A quantum dot of 17 unit cubes in two layers

Layer 1:
· · · ·
A B C D
E F G H
I · · ·

Layer 2:
· · · J
K L M N
O P Q ·
· · · ·

Layers are stacked along z, with x to the right and y up the page. Bound the lowest eigenvalue λ of the continuum −∇² in the union of A to Q, with ψ = 0 on its surface. Where is the coarse lower bound's slack?

Bounds are rounded outwards (lower ones down, upper ones up). Gaps come from the printed bounds.

Enlarging the dot lowers λ, so the enclosing 4×4×2 box gives λ ≥ π²(1/16 + 1/16 + 1/4) ≥ 3.701. The ball of the same volume 17, with a radius just under 1.5951, lies lower too (Faber–Krahn), so λ ≥ π²/1.5951² ≥ 3.879. Along a wall-to-wall chord of length ℓ, the kinetic energy is at least π²/ℓ² per unit probability. Summed over the axis-parallel chords through a point, 1/ℓ² is 1/16 + 1/9 + 1/4 = 61/144 in A and E; 1/16 + 1/4 + 1/4 = 9/16 in B, C, D, F, G, K, L, M and N; 1/9 + 1/4 + 1/4 = 11/18 in O, P and Q; 1/16 + 1/4 + 1 = 21/16 in H; 1/9 + 1 + 1 = 19/9 in I; 1/4 + 1 + 1 = 9/4 in J. So λ ≥ 61π²/144 ≥ 4.180.

A plane section, which costs at least its own lowest level (certified separately), can replace two of the chords. Each cube then pays for its section and for the chord normal to it.

normal | sections and their lower bounds | a cheapest cube | λ ≥
x | AEIKO 4.69; BFLP, CGMQ 4.93; DHJN 8.58 | A: 4.69 + π²/16 | 5.30
y | ABCDKLMN 3.08; EFGHOPQ 3.49; I, J 19.73 | A: 3.08 + π²/9 | 4.17
z | ABCDEFGHI 3.04; JKLMNOPQ 3.49 | A: 3.04 + π²/4 | 5.50

The inscribed 3×2×2 box ABCEFGKLMOPQ gives λ ≤ 11π²/18 ≤ 6.032. A better trial state mixes the normalized ground states of four boxes, each extended by zero: u₁ on ABCEFGKLMOPQ (3×2×2, level 6.032), u₂ on ABCDEFGH (4×2×1, level 12.96), u₃ on ABCDKLMN (4×1×2, level 12.96) and u₄ on AEI (1×3×1, level 20.84). Where they overlap, (∫uᵢuⱼ, ∫∇uᵢ·∇uⱼ) is (0.534, 2.97) for u₁u₂ and u₁u₃; (0.174, 0.812) for u₁u₄; (0.360, 2.00) for u₂u₃; (0.194, 2.26) for u₂u₄; (0.0516, 0.216) for u₃u₄. These are rounded to the safe side, and ψ = 50u₁ + 2u₂ + 2u₃ + u₄ has ∫ψ² ≥ 2743.8624 and ∫|∇ψ|² ≤ 16499.624, so λ ≤ 6.014.

Hersch's method gives each shared face its own number p, and adds p∫ψ² over that face to the energy on one side and −p∫ψ² on the other, which changes nothing in total. Each cube then separates into intervals with these Robin coefficients at their ends (∞ at walls), and λ is at least the lowest cube's level. The table gives each interval's two coefficients and its ground state, with rounded constants and coordinates measured within the cube, and adds up the exact levels, each rounded down.

cube | x ends: ground state | y | z | level ≥
A | (∞, −0.68): sin(0.949x) | (0, ∞): cos(πy/2) | (∞, −0.02): sin(1.56z) | 0.900 + 2.467 + 2.427 = 5.794
B | (0.68, 0.33): cos(0.953x − 0.62) | (−0.04, ∞): sin(1.54(1−y)) | (∞, 0.01): sin(1.58z) | 0.908 + 2.386 + 2.487 = 5.781
C | (−0.33, 1.42): sin(0.672(1−x) + 0.44) | (0.13, ∞): sin(1.65(1−y)) | (∞, 0.07): sin(1.61z) | 0.452 + 2.720 + 2.605 = 5.777
D | (−1.42, ∞): sinh(1.17(1−x)) | (0.91, ∞): sin(2.00(1−y)) | (∞, 0.38): sin(1.78z) | −1.371 + 3.992 + 3.171 = 5.792
E | (∞, −0.48): sin(1.19x) | (3.74, 0): cos(1.25(1−y)) | (∞, 0.18): sin(1.68z) | 1.407 + 1.558 + 2.814 = 5.779
F | (0.48, 0.33): cos(0.868x − 0.51) | (∞, 0.04): sin(1.60y) | (∞, 0.01): sin(1.58z) | 0.753 + 2.546 + 2.487 = 5.786
G | (−0.33, 2.15): sin(0.824(1−x) + 0.37) | (∞, −0.13): sin(1.48y) | (∞, 0.23): sin(1.70z) | 0.678 + 2.200 + 2.906 = 5.784
H | (−2.15, ∞): sinh(2.08(1−x)) | (∞, −0.91): sin(0.515y) | (∞, ∞): sin(πz) | −4.346 + 0.265 + 9.869 = 5.788
I | (∞, ∞): sin(πx) | (∞, −3.74): sinh(3.74y) | (∞, ∞): sin(πz) | 9.869 − 13.956 + 9.869 = 5.782
J | (∞, ∞): sin(πx) | (−3.74, ∞): sinh(3.74(1−y)) | (∞, ∞): sin(πz) | 9.869 − 13.956 + 9.869 = 5.782
K | (∞, −0.66): sin(0.976x) | (−0.07, ∞): sin(1.52(1−y)) | (0.02, ∞): sin(1.58(1−z)) | 0.953 + 2.325 + 2.507 = 5.785
L | (0.66, 0.36): cos(0.961x − 0.60) | (−0.03, ∞): sin(1.55(1−y)) | (−0.01, ∞): sin(1.56(1−z)) | 0.922 + 2.407 + 2.447 = 5.776
M | (−0.36, 1.68): sin(0.701(1−x) + 0.40) | (0.26, ∞): sin(1.72(1−y)) | (−0.07, ∞): sin(1.52(1−z)) | 0.491 + 2.961 + 2.325 = 5.777
N | (−1.68, ∞): sinh(1.53(1−x)) | (∞, 3.74): sin(2.54y) | (−0.38, ∞): sin(1.28(1−z)) | −2.339 + 6.473 + 1.645 = 5.779
O | (∞, −0.61): sin(1.04x) | (∞, 0.07): sin(1.61y) | (−0.18, ∞): sin(1.45(1−z)) | 1.082 + 2.605 + 2.093 = 5.780
P | (0.61, 0.28): cos(0.899x − 0.60) | (∞, 0.03): sin(1.59y) | (−0.01, ∞): sin(1.56(1−z)) | 0.807 + 2.527 + 2.447 = 5.781
Q | (−0.28, ∞): sin(1.37(1−x)) | (∞, −0.26): sin(1.39y) | (−0.23, ∞): sin(1.41(1−z)) | 1.874 + 1.918 + 1.985 = 5.777

Hence λ ≥ 5.776, set by L, which beats the planes' 5.50. Subdividing tightens this. Each row below uses the optimal p on its grid for the lower bound, and Rayleigh–Ritz with piecewise triquadratic functions for the upper one. Graded parts grow as 1:3:5 from both ends.

parts per side | numbers p | functions | lower | upper | gap/upper | time
1 | 27 | 59 | 5.782 | 5.941 | 2.7% | 20 ms
2 equal | 312 | 743 | 5.821 | 5.889 | 1.2% | 70 ms
4 equal | 2880 | 7247 | 5.848 | 5.880 | 0.54% | 1.0 s
4 graded | 2880 | 7247 | 5.857 | 5.878 | 0.36% | 1.0 s
6 graded | 10152 | 26039 | 5.865 | 5.876 | 0.19% | 7.5 s

With undivided cubes, the best p makes all 17 levels equal, and their Lagrange multipliers act as probabilities. On the best trial state the 17 inequalities have a total slack of 5.876 − 5.782 ≈ 0.094. The shares, uncertified, are:

cube | multiplier | trial probability | slack
F | 13.6% | 14.3% | 1.1%
B | 13.2% | 14.2% | 0.4%
L | 13.2% | 14.0% | 0.3%
P | 13.5% | 14.0% | 1.2%
C | 8.0% | 7.1% | 9.1%
M | 7.5% | 6.5% | 23.3%
G | 7.2% | 6.5% | 19.0%
Q | 6.0% | 5.6% | 5.6%
E | 4.6% | 4.5% | 18.4%
O | 3.9% | 4.2% | 0.8%
A | 3.7% | 4.2% | 0.1%
K | 3.7% | 4.1% | 0.1%
D | 0.8% | 0.4% | 5.9%
N | 0.6% | 0.2% | 8.6%
H | 0.4% | 0.2% | 3.6%
I | 0.1% | <0.1% | 2.2%
J | <0.1% | <0.1% | 0.3%